Stability against breakup of charges (+4, −2, +1, −3) of masses (10, 5, 1, 1) in a plane

Four point charges move in a continuous plane, with H = Σ pᵢ²/2mᵢ + Σᵢ<ⱼ qᵢqⱼ/rᵢⱼ and ħ = 1. Particles 1 to 4 have charges +4, −2, +1, −3 and masses 10, 5, 1, 1. E is the bottom of the spectrum, at zero total momentum. Labels such as 12 name groups of particles. Is there a bound state, and by how much?

All bounds are rounded outwards (lower ones down, upper ones up). Percentages come from the printed numbers and, except the first trial function's, are rounded down.

By the HVZ theorem the continuum starts at the lowest breakup into two fragments. A trial energy proves binding only against lower bounds on those. A fragment with no attraction counts as 0, and a pair with attraction −g/r and ν = 1/mᵢ + 1/mⱼ has −2g²/ν. Triples are bounded below by a verified local energy (Barta) or by their pairs. Upper bounds come from Gaussians or from their own breakups. Rounded outwards:
12: g = 8, ν = 0.3, energy [−426.67, −426.66]
14: g = 12, ν = 1.1, energy [−261.82, −261.81]
23: g = 2, ν = 1.2, energy [−6.67, −6.66]
34: g = 3, ν = 2, energy −9
123: [−427.40, −426.66], not shown to be below its pair 12
124: [−514.05, −511.30], at least 19% below its pair 12
134: [−262.26, −261.81], not shown to be below its pair 14
234: [−9.03, −9.00], not shown to be below its pair 34

The breakups are:
fragments | their charges | energy
124 + 3 | −1, +1 | [−514.05, −511.30]
12 + 34 | +2, −2 | [−435.67, −435.66]
123 + 4 | +3, −3 | [−427.40, −426.66]
14 + 23 | +1, −1 | [−268.49, −268.47]
134 + 2 | +2, −2 | [−262.26, −261.81]
234 + 1 | −4, +4 | [−9.03, −9.00]
13 + 24 | +5, −5 | 0
The lowest is 124 + 3. If the lowest breakup has oppositely charged fragments, their 1/r tail binds them. Here every breakup is of that type. So the system is bound whatever a trial function gives.

A first trial function is exp(−Σ aᵢⱼrᵢⱼ²), with a₁₂ = 1100, a₁₄ = 53, a₂₃ = 0.81, a₃₄ = 0.26 and the rest zero. Its kinetic energy is Σaν ≈ (1100 × 0.3 + 53 × 1.1 + 0.81 × 1.2 + 0.26 × 2) ≈ 390. Each ⟨1/r⟩ is √(2π/Ω), where Ω is the pair's resistance in a network of conductances aᵢⱼ: Ω₁₂ = 9.089×10⁻⁴, Ω₁₃ = 0.9362, Ω₁₄ = 0.01880, Ω₂₃ = 0.9357, Ω₂₄ = 0.01970, Ω₃₄ = 0.9459. The potential energy is −8 × 83.14 + 4 × 2.591 − 12 × 18.28 − 2 × 2.591 + 6 × 17.86 − 3 × 2.577 ≈ −780. The total, about −390, is 24% short of −514.05.

Sums of such Gaussians, with every aᵢⱼ locally optimized as a random search adds terms, under a growing cap on their widths, give in ball arithmetic the upper bounds U. Margins are relative, and rounded down.
Gaussians | U | margin below −514.05 | below −511.30 (no proof) | seconds
1 | −390 | −24.2% | −23.8% | 0.02
3 | −478 | −7.02% | −6.52% | 0.08
8 | −507 | −1.38% | −0.841% | 0.2
20 | −512.35 | −0.331% | 0.205% | 0.7
60 | −513.13 | −0.179% | 0.357% | 1.7
200 | −513.24 | −0.158% | 0.379% | 7.0

The system is bound, as argued above. But U doesn't get below −514.05, so no least binding energy is proved. A separate splitting of H into triples gives E ≥ −518.0, so the binding energy is at most 6.70.

In the last trial state (⟨1/r⟩ is rounded so as to raise the energy, and ⟨r⟩ is uncertified):
pairs | qᵢqⱼ | ⟨1/r⟩ | ⟨r⟩ | ⟨r⟩ of the pair alone
12 | −8 | 102.79 | 0.0199 | 0.0188
13 | +4 | 3.4690 | 0.535 | –
14 | −12 | 28.202 | 0.0751 | 0.0458
23 | −2 | 3.4934 | 0.535 | 0.300
24 | +6 | 23.045 | 0.0790 | –
34 | −3 | 3.6264 | 0.538 | 0.333